Temple's bound for H₆⁵⁺ as a piece of the face-centred cubic lattice

Nuclei 1–6, each of charge 1, are fixed at (0,0,0), (0,2,0), (1,0,1), (1,1,0), (1,2,1) and (2,1,1), in units of 2/√2. An electron in ℝ³, at distances r₁, …, r₆ from them, has H = −½Δ − 1/r₁ − … − 1/r₆ in atomic units. We enclose its ground energy E from a trial function's mean ⟨H⟩ and variance σ².

Bounds are rounded outwards (lower ones down, upper ones up), and gaps come from the printed numbers. Each basis's ⟨H⟩ and Eckart's numerator are rounded up, and ρ and Eckart's denominator down.

The point group Cs makes the sites within {1,2} and {3,5} equivalent. The distances, which the sums use unrounded, are
site | to 1 | to 2 | to 3 | to 4 | to 5 | to 6 | others' charge/distance, summed | ⟨H⟩ in its 1s orbital
1 | 0 | 2.83 | 2 | 2 | 3.46 | 3.46 | 1.93 | −2.37
3 | 2 | 3.46 | 0 | 2 | 2.83 | 2 | 2.14 | −2.55
4 | 2 | 2 | 2 | 0 | 2 | 2 | 2.50 | −2.86
6 | 3.46 | 3.46 | 2 | 2 | 2 | 0 | 2.08 | −2.49

The ground state has no node, so the group leaves it unchanged, and all trial functions below are invariant too. If ρ is at most the next level of that symmetry, then ⟨(H−E)(H−ρ)⟩ ≥ 0, so E ≥ ⟨H⟩ − σ²/(ρ − ⟨H⟩) once ⟨H⟩ < ρ. Birman–Schwinger with N Sturmian shells on each of the 6 sites and a bounded tail certifies these floors under the first three such levels:
N | lowest | second | third | time
2 | −3.81 | −3.60 | −3.50 | 20 ms
4 | −3.18 | −2.58 | −2.33 | 30 ms
6 | −3.15 | −2.50 | −2.24 | 80 ms
8 | −3.14 | −2.49 | −2.23 | 0.4 s
10 | −3.135 | −2.478 | −2.223 | 1.6 s
So take ρ = −2.48.

As a first trial function u, add up
3e^(−1.2rᵢ²) for i = 1,2;
e^(−0.15rᵢ²) + 4e^(−1.2rᵢ²) for i = 3,5;
2e^(−0.15r₄²) + 10e^(−1.2r₄²);
−e^(−0.15r₆²) + 4e^(−1.2r₆²).
With T = −½Δ and V = T − H, normalized u has ⟨T⟩ = 0.563, ⟨V⟩ = 3.523, ‖Tu‖² = 1.212, 2⟨Tu,Vu⟩ = 5.522 and ⟨V²⟩ = 13.860. So ⟨H⟩ is in [−2.961, −2.960] and σ² = ‖Hu‖² − ⟨H⟩² ≈ 1.212 − 5.522 + 13.860 − 8.762, from unrounded integrals, is at most 0.788, which gives E ≥ −2.961 − 0.788/0.48 ≥ −4.61.

Now give each site Gaussians with exponents 0.03×2.5ʲ, j = 0–31 for s, 1–10 for p, 1–6 for d and 2–4 for f, and keep their combinations of that symmetry; the interval integrals take 11 s. Temple uses the Ritz vector, and Lehmann's bound is Temple's maximized over the basis, which grows in j or in angular momentum, whichever gives the smaller σ². The split is the percentage of σ² within 0.1 of a site, from 0.1 to 1, and beyond 1 (uncertified).
basis | size | ⟨H⟩ | σ² ≤ | split | Temple | Lehmann | its gap/(−E)
s, j≤3 | 16 | −3.033 | 0.606 | 31/51/18 | −4.13 | −4.07 | 33%
s, j≤6 | 28 | −3.081 | 0.384 | 62/22/16 | −3.72 | −3.66 | 18%
s, j≤10 | 44 | −3.083 | 0.162 | 34/29/37 | −3.36 | −3.33 | 7.9%
sp, j≤10 | 144 | −3.1314 | 0.0540 | 91/5/4 | −3.215 | −3.211 | 2.5%
sp, j≤15 | 164 | −3.1314 | 0.00984 | 57/24/19 | −3.147 | −3.145 | 0.43%
sp, j≤20 | 184 | −3.13145 | 0.00502 | 15/47/38 | −3.1392 | −3.1371 | 0.18%
spd, j≤20 | 280 | −3.13210 | 0.000928 | 61/23/16 | −3.1336 | −3.1334 | 0.042%
spd, j≤25 | 300 | −3.132100 | 0.000478 | 25/45/30 | −3.13284 | −3.13259 | 0.016%
spdf, j≤25 | 366 | −3.132123 | 0.000111 | 58/24/18 | −3.13230 | −3.13226 | 0.0044%
spdf, j≤31 | 390 | −3.1321233 | 5.93×10⁻⁵ | 23/44/33 | −3.132215 | −3.132182 | 0.0019%
In the last row Temple's bound is 5.93×10⁻⁵/0.652 ≈ 9.1×10⁻⁵ under ⟨H⟩, and beats the Sturmian floor −3.135.

Raising the top exponent from 286 to 27940 divides σ² by 5.5 and lifts Temple's bound by 0.068, while the unrounded ⟨H⟩ moves by 6×10⁻⁶. A missing cusp costs variance in proportion to (charge × ψ)² at the site. The best ψ has |ψ| = 0.15 at {1,2}, |ψ| = 0.25 at {3,5}, |ψ| = 0.51 at {4} and |ψ| = 0.23 at {6}, which, counting every site, predicts shares of 9%, 26%, 54% and 11%; within 0.1 of the sites, the row sp, j≤10 has 10%, 26%, 53% and 11%.

Leaving out some of the 390 functions moves the two unrounded bounds as follows:
left out | ⟨H⟩ rises by | Lehmann falls by
j>10 | 6.5×10⁻⁶ | 0.074
exponents up to 0.075 | 2.7×10⁻⁷ | 2.4×10⁻⁶
p | 0.0012 | 0.015
d | 0.00025 | 0.0019
f | 2.3×10⁻⁵ | 0.00032
those on {1,2} | 0.0045 | 0.0036
those on {3,5} | 0.012 | 0.028
those on {4} | 0.022 | 0.058
those on {6} | 0.0039 | 0.0030

The second level's floor from N = 2, −3.60, is under E itself and can't serve as ρ. With ρ = −2.58 from N = 4, Temple's last gap would be 0.00011 in place of 9.1×10⁻⁵. Lehmann's method with two levels under ρ = −2.23 gives E ≥ −3.132166. Its floor for the second level of this symmetry, with the second Ritz value, puts that level in [−2.47301, −2.47287], which is [0.65911, 0.65930] above E. By Eckart's inequality, at most (⟨H⟩ − E)/(ρ − E) ≤ 4.3×10⁻⁵/0.652 ≤ 6.6×10⁻⁵ of the last Ritz vector's squared norm lies outside the true state. Altogether −3.132166 ≤ E ≤ −3.1321233.